Confining the equilibrium size of ¹Σ⁺ in two electrons on charges 1, 1 and 3/4 (line)

Two electrons move in the continuum around fixed point charges: X(1), X(2) and X(3) lie on a line in that order, with spacing R. In atomic units Ĥ = h₁ + h₂ + 1/r₁₂ + C/R, with h = −∇²/2 − 1/r_X(1) − 1/r_X(2) − (3/4)/r_X(3). Here C/R is the centres' exact repulsion, so C is (3/4)/1 + 1/1 + (3/4)/2 = 2.125. The point group is C∞v, of whose rotations about the z axis only multiples of 45° are used to sort the states. E(R) is the lowest level in ¹Σ⁺ (totally symmetric). Where is its minimum, with the shape held fixed?

Bounds are rounded outwards (lower ones down, upper ones up), and each chord's constant term comes from its rounded slope. Gaps and percentages come from the printed numbers, and the gaps are rounded up.

At each size, h is replaced by certified lower bounds on its levels, and 1/r₁₂ by the smaller (Q r₁₂ Q)⁻¹ on a set Q of orbital pairs. That is Bazley's lower bound on E, and it also gives a ρ below the next level. A normalized ψ of K correlated Gaussians gives the upper bound λ, with residual r = (Ĥ − λ)ψ. For a shift c that makes Ĥ + c positive, (Ĥ − E)(Ĥ − ρ)/(Ĥ + c) ≥ 0. This weighted form of Temple's inequality puts E within the gap μ(ρ + c)/(ρ − λ) of λ, for a certified μ ≥ ⟨r|(Ĥ + c)⁻¹|r⟩, rounded up far enough to cover the rounding of λ. An uncertified scan with a small basis locates the well and guides the choice of sizes. At R = 1.54, where ρ = −0.739 and c = 3.721:

K | λ | weighted gap
8 | −1.185 | 0.0311·2.982/0.446 ≤ 0.208
16 | −1.1959 | 0.00900·2.982/0.4569 ≤ 0.0588
32 | −1.1991 | 0.00177·2.982/0.4601 ≤ 0.0115
64 | −1.19974 | 0.000227·2.982/0.46074 ≤ 0.00147
128 | −1.199827 | 2.15×10⁻⁵·2.982/0.460827 ≤ 0.000140
256 | −1.1998340 | 2.06×10⁻⁶·2.982/0.4608340 ≤ 0.0000134

The well's lowest upper bound is U = −1.1998340, at R = 1.54. Other sizes, each with its own c, can do with fewer Gaussians where they lie well above that:

R | Bazley | ρ | K | λ | weighted gap | best lower bound L | seconds
0.65 | −0.6472 | 0.400 | 8 | −0.594 | 0.0298·5.331/0.994 ≤ 0.160 | −0.6472 | 3.7
1.2 | −1.1925 | −0.563 | 64 | −1.16678 | 0.000190·3.367/0.60378 ≤ 0.00106 | −1.16784 | 6.1
1.43 | −1.2198 | −0.696 | 128 | −1.197354 | 2.03×10⁻⁵·3.118/0.501354 ≤ 0.000127 | −1.197481 | 12
1.505 | −1.2209 | −0.727 | 256 | −1.1996361 | 2.00×10⁻⁶·2.962/0.4726361 ≤ 0.0000126 | −1.1996487 | 38
1.525 | −1.2205 | −0.734 | 256 | −1.1998096 | 2.09×10⁻⁶·2.973/0.4658096 ≤ 0.0000134 | −1.1998230 | 40
1.54 | −1.2202 | −0.739 | 256 | −1.1998340 | 2.06×10⁻⁶·2.982/0.4608340 ≤ 0.0000134 | −1.1998474 | 38
1.548 | −1.2203 | −0.742 | 256 | −1.1998117 | 2.04×10⁻⁶·2.986/0.4578117 ≤ 0.0000134 | −1.1998251 | 37
1.57 | −1.2199 | −0.749 | 256 | −1.1996296 | 2.74×10⁻⁶·2.798/0.4506296 ≤ 0.0000171 | −1.1996467 | 26
1.65 | −1.2166 | −0.773 | 128 | −1.197639 | 2.35×10⁻⁵·2.84/0.424639 ≤ 0.000158 | −1.197797 | 12
1.95 | −1.1937 | −0.832 | 64 | −1.17805 | 0.000275·2.539/0.34605 ≤ 0.00202 | −1.18007 | 8.4
3 | −1.0896 | −0.885 | 16 | −1.076 | 0.0103·2.307/0.191 ≤ 0.125 | −1.0896 | 6.6
6 | −1.0050 | −0.834 | 8 | −0.9981 | 0.00703·2.452/0.1641 ≤ 0.1051 | −1.0050 | 5.9
13 | −1.0076 | −0.806 | 8 | −0.9967 | 0.00633·2.671/0.1907 ≤ 0.0887 | −1.0076 | 6.6
27 | −1.0013 | −0.793 | 8 | −0.9967 | 0.00632·2.769/0.2037 ≤ 0.0860 | −1.0013 | 14

Scaling lengths by R turns R²Ĥ into a kinetic energy plus R times a fixed potential, so R²E is concave and lies above its chords. Between sizes a and b, R²(E − U) is therefore at least its own chord less |U|(R − a)(b − R). Give each size with L > U the reach w = R√((L − U)/|U|), rounded down. By Cauchy–Schwarz, E stays above U between two sizes whose reaches add up to more than the step between them:

R | L − U | w | w + next w, against the step
0.65 | 0.5526340 | 0.441 | 0.636 > 0.55
1.2 | 0.0319940 | 0.195 | 0.2583 > 0.23
1.43 | 0.0023530 | 0.0633 | 0.082 > 0.075
1.505 | 0.0001853 | 0.0187 | 0.02331 > 0.02
1.525 | 0.0000110 | 0.00461 | —
1.54 | −0.0000134 | no reach | —
1.548 | 0.0000089 | 0.00421 | 0.02381 > 0.022
1.57 | 0.0001873 | 0.0196 | 0.0875 > 0.08
1.65 | 0.0020370 | 0.0679 | 0.3179 > 0.3
1.95 | 0.0197640 | 0.25 | 1.159 > 1.05
3 | 0.1102340 | 0.909 | 3.319 > 3
6 | 0.1948340 | 2.41 | 7.61 > 7
13 | 0.1922340 | 5.2 | 16.1 > 14
27 | 0.1985340 | 10.9 | —

For small R, uniting the centres and dropping the electrons' repulsion (1s², charge 11/4) gives E ≥ −7.5625 + 2.125/R, which is at least −0.48 up to R = 0.3. Its reach there is 0.232, and 0.673 > 0.35 joins it to R = 0.65. For large R, the lowest level of h is above −0.5653 at R = 27 and never falls on stretching (Lieb and Simon), so from there on E ≥ −1.1306 > U. Over all R, then, E is lowest between R = 1.525 and 1.548 (±0.75%). The chords there, rounded down to R²E ≥ 2.8236674 − 3.6813153R and 2.8500535 − 3.6984491R, keep E above −1.199866 and −1.199849, so that minimum is in [−1.199866, −1.1998340]. The minimum is between 0.1998340 and 0.199866 below separated centres with one 1s electron on a charge 1 and one 1s electron on another charge 1 (−1/2 − 1/2 = −1), a depth known to ±0.0080%. Other ways of breaking up, or of changing shape, may lie lower. Bazley's bounds alone first exceed U at R = 1.2 and 1.95, going outwards.